What an optimal T2′ certificate looks like

Example 1: the singlet FHSi (SMILES F[SiH]), in cc-pVDZ

The singlet FHSi (SMILES F[SiH]). Its nuclei are fixed at these points, in Å:
F 0.018 1.03 0
Si −0.108 −0.605 0
H 1.358 −0.799 0
We keep 12 electrons in 31 delocalized RHF/cc-pVDZ orbitals, and freeze 12 core electrons. They are named by their main parts. Filled in Hartree–Fock: 1 = sp(F) + σ(F–Si), 2 = sp(F) − σ(F–Si) − sp(Si) − σ(Si–H), 3 = p(F), 4 = pz(F), 5 = sp(F) − p(F) − σ(F–Si) + sp(Si) + σ(Si–H), 6 = sp(Si) − σ(Si–H). Empty: 7 = pz(Si), 8 = σ*(F–Si), 9 = σ*(Si–H). Outer (empty, and beyond the valence shells): 10–18 = s, px, py, pz, dxy, dyz, dz², dxz, dx²−y² on F; 19–27 = s, px, py, pz, dxy, dyz, dz², dxz, dx²−y² on Si; 28–31 = s, px, py, pz on H.

H is the Hamiltonian in these orbitals, defined by its integrals rounded to doubles, and E₀ is its lowest singlet energy, in this finite basis and not the continuum. Energies are in millihartree, measured from the Hartree–Fock energy, rounded to −388.94704 hartree. Hartree–Fock means the solution that our iterations reach, which need not be the lowest. Bounds are proved, rounding errors included, and other numbers are only computed. The bounds are rounded outwards, and the windows between them come from the printed numbers. A solve can stop short of its optimum, usually by under 0.1 millihartree, so two solves of the same program can differ slightly.

A lower bound L comes from a semidefinite program that writes H − L as a sum of squares, plus terms that vanish at this electron number and spin. The P, Q and G conditions supply the squares O†O in which O is a sum of terms a_p a_q (P), of terms a†_p a†_q (Q), or of terms a†_p a_q and a constant (G). The T2′ condition supplies (C + u)†(C + u) + (C + v)(C + v)†, whose three-body parts cancel. Here C is a sum of cubic terms a†_p a_q a_r, and u and v are sums of single annihilators. We use the doublet part of T2′, in which C has spin ½ and is a sum of terms E_pq a_r, where E_pq = a†_p↑ a_q↑ + a†_p↓ a_q↓. The dual program minimizes the energy over one- and two-electron density matrices that give the vanishing terms a zero mean and no allowed square a negative one. No real state need have these relaxed density matrices. A square's mean is a quadratic form in its coefficients, so each condition says that this form's matrix has no negative eigenvalue. To write it, we normal-order the terms with respect to Hartree–Fock, and count distinct products of spin-orbital operators as orthonormal.

An upper bound comes from a trial state, for which we try two or more choices of orbitals and starting point, suggested by a rough solve with T2′, and keep the most promising. Apart from the bound, we compute the state's second-order perturbation correction, from a random sample of its terms if there are too many to sum. After the rough solve, each solve starts near the trial state's density matrices or from an earlier solution, so a relaxed value that hardly affects the lower bound can stay too close to the trial state's.

A selected-CI trial state of about 1 million determinants in localized orbitals gives E₀ ≤ −295.0, and second-order perturbation theory would lower its energy by 2.0. P, Q and G give E₀ ≥ −360.8, so the window between the bounds is 65.8 wide. Adding T2′ gives E₀ ≥ −299.0, a window of 4.0.

Where the energy is. The pair energy of two occupied orbitals is the mean of the terms of H that move an electron from each into the empty orbitals.
pair (a selection) | in the trial state | relaxed, with P, Q and G | relaxed, with T2′ too
1,4 | −15.8 | −19.9 | −16.1
2,3 | −20.0 | −23.3 | −20.3
2,4 | −22.9 | −26.2 | −23.3
3,3 | −14.5 | −18.5 | −14.7
3,4 | −27.8 | −30.7 | −28.2
4,4 | −19.0 | −23.8 | −19.2
5,5 | −14.0 | −17.6 | −14.3
5,6 | −19.5 | −22.6 | −19.9
6,6 | −23.9 | −26.3 | −24.4

Where the slack is. The certificate isn't unique, since a conserved quantity such as N̂ times an annihilator can be moved between C and u and v. We move all of those out of C, which makes its coefficients traceless. A block's weight is the sum of its squared coefficients, its rank counts its orthogonal squares that weigh over 1 millihartree, and its slack is the mean of its squares in the trial state. The slacks add up to the window, apart from rounding. A spin multiplet of squares counts once in the rank, and in full in the weight. With T2′, the ranks can depend on how many squares our solver starts with, and need not be what the optimum requires. With P, Q and G alone:
block | rank | weight | slack
singlet P | 314 | 37000 | 12.67
triplet P | 255 | 88000 | 10.33
singlet Q | 12 | 2000 | 3.31
triplet Q | 3 | 110 | 0.06
singlet G | 151 | 55000 | 27.50
triplet G | 95 | 26000 | 11.82
With T2′:
block | rank | weight | slack
singlet P | 114 | 9100 | 0.07
triplet P | 77 | 7600 | 0.02
singlet Q | 1 | 120 | 0.01
triplet Q | 0 | under 1 | 0.00
singlet G | 21 | 3600 | 0.46
triplet G | 15 | 480 | 0.00
T2′ | 37 | 82000 | 3.35

Dressed annihilators. The Hartree–Fock state is annihilated by a_s if s is empty and by a†_s if s is filled. So call a_s the leading term of s, in u if s is empty and in v if it is filled. Let Z be the Gram matrix of the T2′ squares' coefficients, shared equally between the two spins, and let W be its block on the leading terms. Column s of Z W⁻¹ defines a square τ_s with the coefficient 1 on the leading term of s and 0 on the other leading terms. Here W is nearly singular, so in forming the τ_s we don't count the leading term of 7. With no repulsion, W could be f − μ on the empty orbitals and μ − f on the filled ones, for the Fock matrix f and a Fermi level μ. The table compares them, for the valence orbitals and one outer orbital of each type. It then gives, in thousandths, the trial state's mean of the leading term's square alone (n_s or 1 − n_s, for one spin), its mean of τ_s, and the mean of τ_s at the relaxed density matrices of P, Q and G, where a negative value is a violation. We start the solver with each W_ss near |f_ss − μ|. We stop it once the bound has settled, so a W_ss that hardly affects the bound can still be well off its optimal value.
orbital (a selection) | f_ss | W_ss | leading term alone | τ_s | τ_s, relaxed
1 | −1572 | 1077 | 6.3 | 0.11 | −4.3
2 | −746 | 361 | 16.0 | 0.33 | −8.1
3 | −656 | 248 | 12.8 | 0.35 | −2.6
4 | −636 | 242 | 18.0 | 0.56 | −6.8
5 | −565 | 239 | 23.1 | 0.39 | −8.2
6 | −354 | 93 | 45.1 | 0.65 | 5.6
7 | 46 | 8 | 31.5 | – | –
8 | 244 | 172 | 16.7 | 0.31 | −3.7
9 | 435 | 344 | 13.0 | 0.17 | −5.2
10 | 2455 | 2188 | 3.0 | 0.04 | −0.5
11 | 1578 | 1359 | 7.0 | 0.06 | −0.8
14 | 4020 | 3709 | 1.6 | 0.02 | −0.7
19 | 455 | 411 | 2.4 | 0.06 | −0.2
20 | 464 | 436 | 2.0 | 0.05 | −0.2
23 | 709 | 609 | 4.4 | 0.10 | −2.8
28 | 599 | 498 | 1.7 | 0.04 | 0.2
29 | 2014 | 1717 | 1.3 | 0.02 | −0.1

Off the diagonal:
orbitals (a selection) | f_st | W_st
27,29 (empty) | 300 | 285
10,12 (empty) | −277 | −262
14,23 (empty) | 276 | 254
23,30 (empty) | −275 | −244

Double excitations. If the state has the amplitude t on the excitation i↑ j↓ → a↑ b↓, then to first order τ_a needs the term −t E_bj a_i and τ_i the term t E_jb a_a, in order to vanish on it. First-order perturbation theory with the diagonal of f gives t = −(ai|bj)/Δ, where Δ = f_aa + f_bb − f_ii − f_jj. The trial state's counterpart is ⟨a†_a↑ a†_b↓ a_j↓ a_i↑⟩.
i,j → a,b (a selection) | (ai|bj) | Δ | first-order t | trial state | coefficient in τ_a | in τ_i
2,2 → 12,12 | 94 | 4818 | −0.020 | −0.021 | 0.022 | −0.017
2,5 → 7,7 | −20 | 1403 | 0.014 | 0.021 | – | 0.022
2,6 → 7,7 | −21 | 1192 | 0.018 | 0.028 | – | 0.026
3,3 → 11,11 | 151 | 4468 | −0.034 | −0.036 | 0.038 | −0.024
3,4 → 11,13 | 121 | 4430 | −0.027 | −0.026 | 0.029 | −0.018
4,4 → 7,7 | 38 | 1364 | −0.028 | −0.031 | – | −0.035
4,4 → 13,13 | 161 | 4392 | −0.037 | −0.038 | 0.042 | −0.028
5,5 → 7,7 | 28 | 1222 | −0.023 | −0.032 | – | −0.036
5,5 → 8,8 | 41 | 1618 | −0.025 | −0.032 | 0.032 | −0.036
5,5 → 9,9 | 64 | 2000 | −0.032 | −0.038 | 0.036 | −0.042
5,6 → 7,7 | 23 | 1011 | −0.023 | −0.041 | – | −0.038
6,5 → 8,8 | 20 | 1407 | −0.014 | −0.022 | 0.024 | −0.023
6,5 → 9,9 | −31 | 1789 | 0.017 | 0.025 | −0.023 | 0.023
6,6 → 7,7 | 40 | 800 | −0.050 | −0.101 | – | −0.099
6,6 → 7,26 | −33 | 1332 | 0.025 | 0.041 | – | 0.019
6,6 → 8,8 | 42 | 1196 | −0.035 | −0.060 | 0.061 | −0.063
6,6 → 9,9 | 53 | 1578 | −0.034 | −0.053 | 0.052 | −0.050

Other terms. These are the largest coefficients of E_pq a_r in some of the τ_s. Before each we give the integral (sr|pq), to which its product with a†_s contributes.

τ_3:
p,q,r | (sr|pq) | coefficient
11,11,3 | 686 | −0.14
1,3,1 | 152 | −0.11
14,14,3 | 815 | −0.11
1,1,3 | 787 | −0.11
18,18,3 | 815 | −0.10
17,17,3 | 813 | −0.10
3,3,3 | 767 | −0.09
10,10,3 | 646 | −0.09

τ_6:
p,q,r | (sr|pq) | coefficient
31,31,5 | −133 | 0.31
30,30,5 | −133 | 0.27
29,29,5 | −130 | 0.23
31,5,31 | −41 | 0.21
30,5,30 | −40 | 0.17
31,31,9 | 121 | −0.16
29,29,9 | 120 | −0.16
31,31,2 | 67 | −0.16

τ_8:
p,q,r | (sr|pq) | coefficient
30,30,6 | 55 | 0.11
31,31,6 | 54 | 0.11
29,29,6 | 55 | 0.10
26,7,23 | −39 | −0.08
7,6,24 | −32 | −0.08
30,6,30 | 13 | 0.08
8,6,23 | −28 | −0.07
31,31,23 | −60 | −0.07

τ_11:
p,q,r | (sr|pq) | coefficient
11,3,3 | 151 | 0.04
15,15,3 | −176 | −0.03
16,16,3 | −181 | −0.03
13,4,3 | 121 | 0.03
4,4,3 | −174 | −0.03
17,17,3 | −191 | −0.03
14,14,3 | −193 | −0.03
1,1,3 | −199 | −0.03

How the squares rebuild H. The term a†_s↑ a†_p↓ a_q↓ a_r↑ has the coefficient (sr|pq) in H. The T2′ squares supply it through products of a cubic term with a single operator from u or v, which can carry any of the four indices, and through products of two cubic terms. Up to rounding, the parts in each row add up to the integral.
integral (a selection) | value | single s | single r | single p | single q | two cubic terms | P | Q and G
(1,3|1,3) | 152 | 48 | 9 | 48 | 9 | 5 | 0 | 34
(1,3|4,17) | 117 | 17 | 1 | 3 | 84 | 3 | 0 | 8
(1,4|1,4) | 160 | 54 | 7 | 54 | 7 | 6 | 0 | 32
(1,4|10,13) | 110 | 42 | 15 | 9 | 23 | 17 | 0 | 4
(1,4|16,4) | 140 | 6 | 4 | 107 | 3 | 4 | 0 | 16
(4,13|4,13) | 161 | 7 | 55 | 7 | 55 | 5 | 3 | 29
(4,16|4,16) | 157 | 3 | 67 | 3 | 67 | −1 | 5 | 12
(4,16|10,13) | 94 | 7 | 76 | 3 | −9 | 4 | 0 | 12
(10,11|10,11) | 91 | 8 | 18 | 8 | 18 | 23 | 14 | 3

Example 2: disilane, in 6-31G

The definitions and methods carry over from above, with every symbol now referring to this example.

Disilane (H₆Si₂, SMILES [SiH3][SiH3], with its heavy atoms numbered from the left). Its nuclei are fixed at these points, in Å:
Si1 0 1.153 0
Si2 0 −1.153 0
H3 0.677 1.714 −1.173
H4 −1.354 1.714 0
H5 0.677 1.714 1.173
H6 −0.677 −1.714 −1.173
H7 −0.677 −1.714 1.173
H8 1.354 −1.714 0
We keep 14 electrons in 28 localized RHF/6-31G orbitals, and freeze 20 core electrons. Filled in Hartree–Fock: 1 = σ(Si1–Si2), 2 = σ(Si1–H3), 3 = σ(Si1–H4), 4 = σ(Si1–H5), 5 = σ(Si2–H6), 6 = σ(Si2–H7), 7 = σ(Si2–H8). Empty: 8 = σ*(Si1–Si2), 9 = σ*(Si1–H3), 10 = σ*(Si1–H4), 11 = σ*(Si1–H5), 12 = σ*(Si2–H6), 13 = σ*(Si2–H7), 14 = σ*(Si2–H8). Outer (empty, and beyond the valence shells): 15–18 = s, px, py, pz on Si1; 19–22 = s, px, py, pz on Si2; 23 = s on H3; 24 = s on H4; 25 = s on H5; 26 = s on H6; 27 = s on H7; 28 = s on H8.

Energies are in millihartree, measured from the Hartree–Fock energy, rounded to −581.21181 hartree.

A selected-CI trial state of about 500,000 determinants in localized orbitals gives E₀ ≤ −151.9, and second-order perturbation theory would lower its energy by 1.2. P, Q and G give E₀ ≥ −203.0, so the window between the bounds is 51.1 wide. Adding T2′ gives E₀ ≥ −154.7, a window of 2.8.

Where the energy is.
pair (a selection) | in the trial state | relaxed, with P, Q and G | relaxed, with T2′ too
1,1: σ(Si1–Si2), σ(Si1–Si2) | −9.7 | −14.9 | −10.0
1,5: σ(Si1–Si2), σ(Si2–H6) | −3.1 | −5.1 | −3.3
2,2: σ(Si1–H3), σ(Si1–H3) | −16.8 | −20.4 | −17.0
2,5: σ(Si1–H3), σ(Si2–H6) | −0.2 | −0.3 | −0.2
2,6: σ(Si1–H3), σ(Si2–H7) | −0.3 | −0.5 | −0.3
3,4: σ(Si1–H4), σ(Si1–H5) | −2.7 | −4.5 | −2.8

Where the slack is. With P, Q and G alone:
block | rank | weight | slack
singlet P | 220 | 16000 | 6.10
triplet P | 164 | 23000 | 7.05
singlet Q | 16 | 1500 | 4.14
triplet Q | 0 | under 1 | 0.00
singlet G | 149 | 18000 | 24.82
triplet G | 84 | 14000 | 8.93
With T2′:
block | rank | weight | slack
singlet P | 109 | 6700 | 0.07
triplet P | 77 | 4900 | 0.01
singlet Q | 2 | 200 | 0.04
triplet Q | 0 | under 1 | 0.00
singlet G | 17 | 1000 | 0.23
triplet G | 15 | 370 | 0.01
T2′ | 30 | 29000 | 2.31

Dressed annihilators.
orbital (a selection) | f_ss | W_ss | leading term alone | τ_s | τ_s, relaxed
1 σ(Si1–Si2) | −533 | 278 | 16.3 | 0.44 | −10.1
2 σ(Si1–H3) | −549 | 305 | 15.7 | 0.29 | −6.6
3 σ(Si1–H4) | −549 | 305 | 15.7 | 0.29 | −6.6
4 σ(Si1–H5) | −549 | 305 | 15.7 | 0.29 | −6.6
5 σ(Si2–H6) | −549 | 305 | 15.7 | 0.29 | −6.6
6 σ(Si2–H7) | −549 | 305 | 15.7 | 0.29 | −6.6
7 σ(Si2–H8) | −549 | 305 | 15.7 | 0.28 | −6.6
8 σ*(Si1–Si2) | 240 | 179 | 12.2 | 0.35 | −10.1
9 σ*(Si1–H3) | 419 | 336 | 13.0 | 0.19 | −5.7
10 σ*(Si1–H4) | 419 | 336 | 13.0 | 0.19 | −5.7
11 σ*(Si1–H5) | 419 | 336 | 13.0 | 0.19 | −5.7
12 σ*(Si2–H6) | 419 | 336 | 13.0 | 0.19 | −5.7
13 σ*(Si2–H7) | 419 | 336 | 13.0 | 0.19 | −5.7
14 σ*(Si2–H8) | 419 | 336 | 13.0 | 0.19 | −5.7
15 outer s(Si1) | 446 | 397 | 0.9 | 0.05 | −0.2
16 outer px(Si1) | 348 | 314 | 1.9 | 0.07 | −0.3
23 outer s(H3) | 1059 | 921 | 1.3 | 0.03 | 0.0

Off the diagonal:
orbitals (a selection) | f_st | W_st
1,3 (occupied) | −69 | 60
6,7 (occupied) | −66 | 58
2,6 (occupied) | 17 | −15
14,28 (empty) | 344 | 283
14,20 (empty) | −120 | −98
8,21 (empty) | 113 | 90
12,22 (empty) | 104 | 84

Double excitations.
i,j → a,b (a selection) | (ai|bj) | Δ | first-order t | trial state | coefficient in τ_a | in τ_i
1,1 → 8,8: σ(Si1–Si2), σ(Si1–Si2) → σ*(Si1–Si2), σ*(Si1–Si2) | 78 | 1546 | −0.050 | −0.073 | 0.073 | −0.066
1,1 → 8,17: σ(Si1–Si2), σ(Si1–Si2) → σ*(Si1–Si2), outer py(Si1) | 20 | 1658 | −0.012 | −0.011 | 0.015 | −0.007
1,1 → 9,9: σ(Si1–Si2), σ(Si1–Si2) → σ*(Si1–H3), σ*(Si1–H3) | 17 | 1904 | −0.009 | −0.010 | 0.011 | −0.011
1,1 → 21,21: σ(Si1–Si2), σ(Si1–Si2) → outer py(Si2), outer py(Si2) | 21 | 1770 | −0.012 | −0.012 | 0.013 | −0.010
1,2 → 8,18: σ(Si1–Si2), σ(Si1–H3) → σ*(Si1–Si2), outer pz(Si1) | 12 | 1670 | −0.007 | −0.009 | 0.009 | −0.008
1,4 → 8,11: σ(Si1–Si2), σ(Si1–H5) → σ*(Si1–Si2), σ*(Si1–H5) | 14 | 1741 | −0.008 | −0.009 | 0.010 | −0.008
1,7 → 8,20: σ(Si1–Si2), σ(Si2–H8) → σ*(Si1–Si2), outer px(Si2) | 14 | 1670 | −0.008 | −0.010 | 0.010 | −0.009
1,7 → 14,14: σ(Si1–Si2), σ(Si2–H8) → σ*(Si2–H8), σ*(Si2–H8) | −6 | 1920 | 0.003 | 0.009 | −0.011 | 0.006
2,2 → 8,8: σ(Si1–H3), σ(Si1–H3) → σ*(Si1–Si2), σ*(Si1–Si2) | 14 | 1578 | −0.009 | −0.008 | 0.008 | −0.009
2,2 → 8,9: σ(Si1–H3), σ(Si1–H3) → σ*(Si1–Si2), σ*(Si1–H3) | 9 | 1757 | −0.005 | −0.008 | 0.006 | −0.010
2,2 → 18,23: σ(Si1–H3), σ(Si1–H3) → outer pz(Si1), outer s(H3) | −12 | 2505 | 0.005 | 0.009 | −0.008 | 0.006
3,3 → 16,24: σ(Si1–H4), σ(Si1–H4) → outer px(Si1), outer s(H4) | −14 | 2505 | 0.006 | 0.011 | −0.009 | 0.007
3,3 → 24,24: σ(Si1–H4), σ(Si1–H4) → outer s(H4), outer s(H4) | 75 | 3216 | −0.023 | −0.025 | 0.023 | −0.012
4,2 → 9,11: σ(Si1–H5), σ(Si1–H3) → σ*(Si1–H3), σ*(Si1–H5) | 10 | 1936 | −0.005 | −0.011 | 0.010 | −0.009
4,4 → 11,11: σ(Si1–H5), σ(Si1–H5) → σ*(Si1–H5), σ*(Si1–H5) | 125 | 1936 | −0.065 | −0.095 | 0.087 | −0.078
5,7 → 14,14: σ(Si2–H6), σ(Si2–H8) → σ*(Si2–H8), σ*(Si2–H8) | −7 | 1936 | 0.004 | 0.009 | −0.010 | 0.009
6,1 → 13,21: σ(Si2–H7), σ(Si1–Si2) → σ*(Si2–H7), outer py(Si2) | −12 | 1853 | 0.006 | 0.007 | −0.007 | 0.006
6,6 → 12,12: σ(Si2–H7), σ(Si2–H7) → σ*(Si2–H6), σ*(Si2–H6) | 17 | 1936 | −0.009 | −0.009 | 0.008 | −0.009
7,7 → 20,20: σ(Si2–H8), σ(Si2–H8) → outer px(Si2), outer px(Si2) | 20 | 1794 | −0.011 | −0.013 | 0.014 | −0.012

Other terms.

τ_7, led by σ(Si2–H8):
p,q,r | (sr|pq) | coefficient
28,28,7: outer s(H8), outer s(H8), σ(Si2–H8) | 484 | −0.30
28,28,14: outer s(H8), outer s(H8), σ*(Si2–H8) | −148 | 0.20
14,14,7: σ*(Si2–H8), σ*(Si2–H8), σ(Si2–H8) | 495 | −0.18
28,14,28: outer s(H8), σ*(Si2–H8), outer s(H8) | −76 | 0.15
28,14,14: outer s(H8), σ*(Si2–H8), σ*(Si2–H8) | −72 | 0.14
14,28,7: σ*(Si2–H8), outer s(H8), σ(Si2–H8) | 122 | −0.14
7,7,7: σ(Si2–H8), σ(Si2–H8), σ(Si2–H8) | 561 | −0.13
28,7,28: outer s(H8), σ(Si2–H8), outer s(H8) | 75 | −0.12

τ_11, led by σ*(Si1–H5):
p,q,r | (sr|pq) | coefficient
11,4,4: σ*(Si1–H5), σ(Si1–H5), σ(Si1–H5) | 125 | 0.09
4,4,4: σ(Si1–H5), σ(Si1–H5), σ(Si1–H5) | −92 | −0.08
4,4,11: σ(Si1–H5), σ(Si1–H5), σ*(Si1–H5) | 495 | 0.08
25,25,4: outer s(H5), outer s(H5), σ(Si1–H5) | −148 | −0.07
25,11,11: outer s(H5), σ*(Si1–H5), σ*(Si1–H5) | 111 | 0.06
25,4,25: outer s(H5), σ(Si1–H5), outer s(H5) | −76 | −0.06
11,4,11: σ*(Si1–H5), σ(Si1–H5), σ*(Si1–H5) | −78 | −0.05
25,25,11: outer s(H5), outer s(H5), σ*(Si1–H5) | 444 | 0.05

τ_18, led by outer pz(Si1):
p,q,r | (sr|pq) | coefficient
2,2,2: σ(Si1–H3), σ(Si1–H3), σ(Si1–H3) | 44 | 0.04
4,4,4: σ(Si1–H5), σ(Si1–H5), σ(Si1–H5) | −44 | −0.04
25,11,11: outer s(H5), σ*(Si1–H5), σ*(Si1–H5) | −11 | −0.03
23,9,9: outer s(H3), σ*(Si1–H3), σ*(Si1–H3) | 11 | 0.02
11,4,18: σ*(Si1–H5), σ(Si1–H5), outer pz(Si1) | 18 | −0.02
9,2,18: σ*(Si1–H3), σ(Si1–H3), outer pz(Si1) | 18 | −0.02
10,3,18: σ*(Si1–H4), σ(Si1–H4), outer pz(Si1) | 14 | −0.02
13,6,27: σ*(Si2–H7), σ(Si2–H7), outer s(H7) | 2 | −0.02

How the squares rebuild H.
integral (a selection) | value | single s | single r | single p | single q | two cubic terms | P | Q and G
(1,3|8,10) | 9 | 5 | 3 | 1 | 0 | 0 | 0 | 0
(1,4|1,11) | 11 | 3 | −1 | 4 | 3 | 1 | 0 | 0
(1,7|8,7) | −9 | 0 | −3 | −1 | −3 | −1 | 0 | −1
(1,8|1,8) | 78 | 17 | 15 | 17 | 15 | 0 | 3 | 12
(2,4|9,11) | 9 | 4 | 4 | 1 | 1 | 0 | 0 | 0
(2,9|2,9) | 125 | 23 | 32 | 23 | 32 | −5 | 10 | 10
(2,9|23,9) | −72 | −36 | −14 | −11 | −8 | 1 | −5 | 0
(2,23|9,23) | −76 | −12 | −31 | −1 | −24 | 2 | −9 | −1
(3,4|3,4) | 8 | −3 | −3 | −3 | −3 | −5 | 1 | 25
(13,27|13,27) | 92 | 0 | 13 | 0 | 13 | 3 | 62 | 0
(15,16|15,16) | 41 | 0 | 0 | 0 | 0 | 8 | 33 | 0

Example 3: hypofluorous acid with its O–H bond stretched to 1.55 Å, in cc-pVDZ

The definitions and methods carry over from above, with every symbol now referring to this example.

Hypofluorous acid (FHO, SMILES OF), with its O–H bond stretched from 0.97 to 1.55 Å. Its nuclei are fixed at these points, in Å:
O 0.153 0.662 0
F 0.011 −0.716 0
H −1.32 1.146 0
We keep 14 electrons in 31 localized RHF/cc-pVDZ orbitals, and freeze 4 core electrons. Filled in Hartree–Fock: 1 = s(O), 2 = pz(O), 3 = σ(O–F), 4 = σ(O–H), 5 = s(F), 6 = p(F), 7 = pz(F). Empty: 8 = σ*(O–F), 9 = σ*(O–H). Outer (empty, and beyond the valence shells): 10–18 = s, px, py, pz, dxy, dyz, dz², dxz, dx²−y² on O; 19–27 = s, px, py, pz, dxy, dyz, dz², dxz, dx²−y² on F; 28–31 = s, px, py, pz on H.

Energies are in millihartree, measured from the Hartree–Fock energy, rounded to −174.61875 hartree.

A selected-CI trial state of about 1 million determinants in localized orbitals gives E₀ ≤ −438.1, and second-order perturbation theory would lower its energy by 2.5. P, Q and G give E₀ ≥ −548.7, so the window between the bounds is 110.6 wide. Adding T2′ gives E₀ ≥ −443.9, a window of 5.8.

Where the energy is.
pair (a selection) | in the trial state | relaxed, with P, Q and G | relaxed, with T2′ too
1,1: s(O), s(O) | −17.1 | −28.5 | −17.6
2,2: pz(O), pz(O) | −18.4 | −22.9 | −18.8
2,4: pz(O), σ(O–H) | −23.1 | −26.8 | −23.5
3,3: σ(O–F), σ(O–F) | −40.4 | −48.7 | −40.7
3,6: σ(O–F), p(F) | −24.7 | −29.8 | −25.3
3,7: σ(O–F), pz(F) | −23.1 | −27.2 | −23.5
4,4: σ(O–H), σ(O–H) | −51.9 | −57.0 | −52.1
6,7: p(F), pz(F) | −28.9 | −31.2 | −29.4

Where the slack is. With P, Q and G alone:
block | rank | weight | slack
singlet P | 288 | 46000 | 19.50
triplet P | 225 | 110000 | 16.60
singlet Q | 21 | 2600 | 6.03
triplet Q | 6 | 560 | 2.15
singlet G | 172 | 72000 | 46.00
triplet G | 112 | 35000 | 20.27
With T2′:
block | rank | weight | slack
singlet P | 93 | 10000 | 0.06
triplet P | 53 | 10000 | 0.01
singlet Q | 4 | 350 | 0.05
triplet Q | 0 | under 1 | 0.00
singlet G | 25 | 5500 | 0.79
triplet G | 8 | 150 | 0.00
T2′ | 39 | 110000 | 4.86

Dressed annihilators. Here W is nearly singular, so in forming the τ_s we don't count the leading term of 9.
orbital (a selection) | f_ss | W_ss | leading term alone | τ_s | τ_s, relaxed
1 s(O) | −1103 | 615 | 16.7 | 0.39 | −7.4
2 pz(O) | −571 | 109 | 14.2 | 0.96 | 20.7
3 σ(O–F) | −957 | 547 | 37.6 | 0.57 | −13.2
4 σ(O–H) | −635 | 286 | 74.8 | 0.60 | −11.8
5 s(F) | −1402 | 905 | 8.9 | 0.20 | −5.3
6 p(F) | −661 | 205 | 15.6 | 0.72 | −1.8
7 pz(F) | −660 | 182 | 10.7 | 0.48 | 9.1
8 σ*(O–F) | 279 | 109 | 41.5 | 0.90 | −1.5
9 σ*(O–H) | 74 | 30 | 79.9 | – | –
10 outer s(O) | 1826 | 1610 | 3.7 | 0.05 | −0.5
11 outer px(O) | 1376 | 1170 | 4.0 | 0.07 | −1.1
14 outer dxy(O) | 2964 | 2663 | 1.6 | 0.03 | −1.3
19 outer s(F) | 2284 | 2028 | 3.6 | 0.05 | −0.8
20 outer px(F) | 1503 | 1309 | 6.9 | 0.07 | −1.1
23 outer dxy(F) | 4002 | 3694 | 1.5 | 0.02 | −1.0
28 outer s(H) | 565 | 478 | 0.4 | 0.06 | −0.3
29 outer px(H) | 1752 | 1534 | 0.6 | 0.02 | −0.2

Off the diagonal:
orbitals (a selection) | f_st | W_st
3,5 (occupied) | −345 | 294
1,3 (occupied) | −250 | 209
1,4 (occupied) | −215 | 178
3,4 (occupied) | −92 | 71
18,27 (empty) | −472 | −443
15,24 (empty) | 359 | 325
12,18 (empty) | 353 | 317
21,27 (empty) | −351 | −326

Double excitations.
i,j → a,b (a selection) | (ai|bj) | Δ | first-order t | trial state | coefficient in τ_a | in τ_i
1,1 → 8,8: s(O), s(O) → σ*(O–F), σ*(O–F) | 81 | 2764 | −0.029 | −0.038 | 0.038 | −0.056
1,3 → 8,8: s(O), σ(O–F) → σ*(O–F), σ*(O–F) | −15 | 2618 | 0.006 | 0.030 | −0.034 | 0.033
1,4 → 9,9: s(O), σ(O–H) → σ*(O–H), σ*(O–H) | −6 | 1886 | 0.003 | 0.044 | – | 0.043
2,2 → 8,8: pz(O), pz(O) → σ*(O–F), σ*(O–F) | 31 | 1700 | −0.018 | −0.031 | 0.037 | −0.074
2,2 → 13,13: pz(O), pz(O) → outer pz(O), outer pz(O) | 154 | 3534 | −0.044 | −0.049 | 0.050 | −0.022
3,3 → 8,8: σ(O–F), σ(O–F) → σ*(O–F), σ*(O–F) | 238 | 2472 | −0.096 | −0.132 | 0.137 | −0.138
3,4 → 8,9: σ(O–F), σ(O–H) → σ*(O–F), σ*(O–H) | 70 | 1945 | −0.036 | −0.033 | 0.041 | −0.039
3,5 → 8,8: σ(O–F), s(F) → σ*(O–F), σ*(O–F) | −13 | 2917 | 0.004 | 0.029 | −0.035 | 0.033
3,7 → 8,22: σ(O–F), pz(F) → σ*(O–F), outer pz(F) | 105 | 3392 | −0.031 | −0.028 | 0.029 | −0.030
4,2 → 9,13: σ(O–H), pz(O) → σ*(O–H), outer pz(O) | −91 | 2476 | 0.037 | 0.029 | – | 0.029
4,4 → 9,9: σ(O–H), σ(O–H) → σ*(O–H), σ*(O–H) | 190 | 1418 | −0.134 | −0.222 | – | −0.206
4,6 → 9,9: σ(O–H), p(F) → σ*(O–H), σ*(O–H) | 10 | 1444 | −0.007 | −0.042 | – | −0.035
6,6 → 20,20: p(F), p(F) → outer px(F), outer px(F) | 174 | 4328 | −0.040 | −0.043 | 0.046 | −0.023
6,7 → 20,22: p(F), pz(F) → outer px(F), outer pz(F) | 137 | 4320 | −0.032 | −0.031 | 0.034 | −0.018
7,7 → 22,22: pz(F), pz(F) → outer pz(F), outer pz(F) | 177 | 4312 | −0.041 | −0.044 | 0.047 | −0.024

Other terms.

τ_2, led by pz(O):
p,q,r | (sr|pq) | coefficient
13,13,2: outer pz(O), outer pz(O), pz(O) | 656 | −0.33
13,10,1: outer pz(O), outer s(O), s(O) | 106 | −0.25
31,9,9: outer pz(H), σ*(O–H), σ*(O–H) | 1 | 0.24
2,2,2: pz(O), pz(O), pz(O) | 811 | −0.23
13,11,4: outer pz(O), outer px(O), σ(O–H) | −22 | 0.20
16,17,4: outer dz²(O), outer dxz(O), σ(O–H) | −13 | 0.20
1,2,1: s(O), pz(O), s(O) | 143 | −0.18
15,14,4: outer dyz(O), outer dxy(O), σ(O–H) | −24 | 0.16

τ_4, led by σ(O–H):
p,q,r | (sr|pq) | coefficient
30,30,9: outer py(H), outer py(H), σ*(O–H) | −157 | 0.36
31,31,9: outer pz(H), outer pz(H), σ*(O–H) | −158 | 0.34
29,29,9: outer px(H), outer px(H), σ*(O–H) | −142 | 0.33
28,28,9: outer s(H), outer s(H), σ*(O–H) | −102 | 0.25
29,29,4: outer px(H), outer px(H), σ(O–H) | 515 | −0.23
30,30,4: outer py(H), outer py(H), σ(O–H) | 496 | −0.23
9,9,9: σ*(O–H), σ*(O–H), σ*(O–H) | −10 | 0.22
31,31,4: outer pz(H), outer pz(H), σ(O–H) | 493 | −0.22

τ_6, led by p(F):
p,q,r | (sr|pq) | coefficient
26,26,6: outer dxz(F), outer dxz(F), p(F) | 887 | −0.20
20,20,6: outer px(F), outer px(F), p(F) | 736 | −0.19
30,30,9: outer py(H), outer py(H), σ*(O–H) | −32 | 0.18
31,31,9: outer pz(H), outer pz(H), σ*(O–H) | −33 | 0.18
29,29,9: outer px(H), outer px(H), σ*(O–H) | −34 | 0.16
22,22,6: outer pz(F), outer pz(F), p(F) | 675 | −0.16
25,25,6: outer dz²(F), outer dz²(F), p(F) | 840 | −0.16
9,9,9: σ*(O–H), σ*(O–H), σ*(O–H) | −25 | 0.16

How the squares rebuild H.
integral (a selection) | value | single s | single r | single p | single q | two cubic terms | P | Q and G
(3,8|3,8) | 238 | 63 | 17 | 63 | 17 | 41 | 2 | 35
(4,9|4,9) | 190 | 51 | 10 | 51 | 10 | 35 | 18 | 16
(5,6|5,6) | 164 | 39 | 6 | 39 | 6 | 3 | 0 | 70
(5,6|19,20) | 118 | 46 | 16 | 9 | 23 | 20 | 0 | 4
(5,7|5,7) | 166 | 53 | 10 | 53 | 10 | 2 | 0 | 39
(5,7|6,26) | 128 | 15 | 2 | 3 | 98 | 3 | 0 | 7
(5,7|19,22) | 119 | 47 | 19 | 9 | 16 | 24 | 0 | 3
(5,7|25,7) | 148 | −1 | 6 | 113 | 7 | 5 | 0 | 18
(19,20|19,20) | 107 | 11 | 20 | 11 | 20 | 30 | 12 | 4
(19,22|19,22) | 108 | 14 | 17 | 14 | 17 | 35 | 8 | 3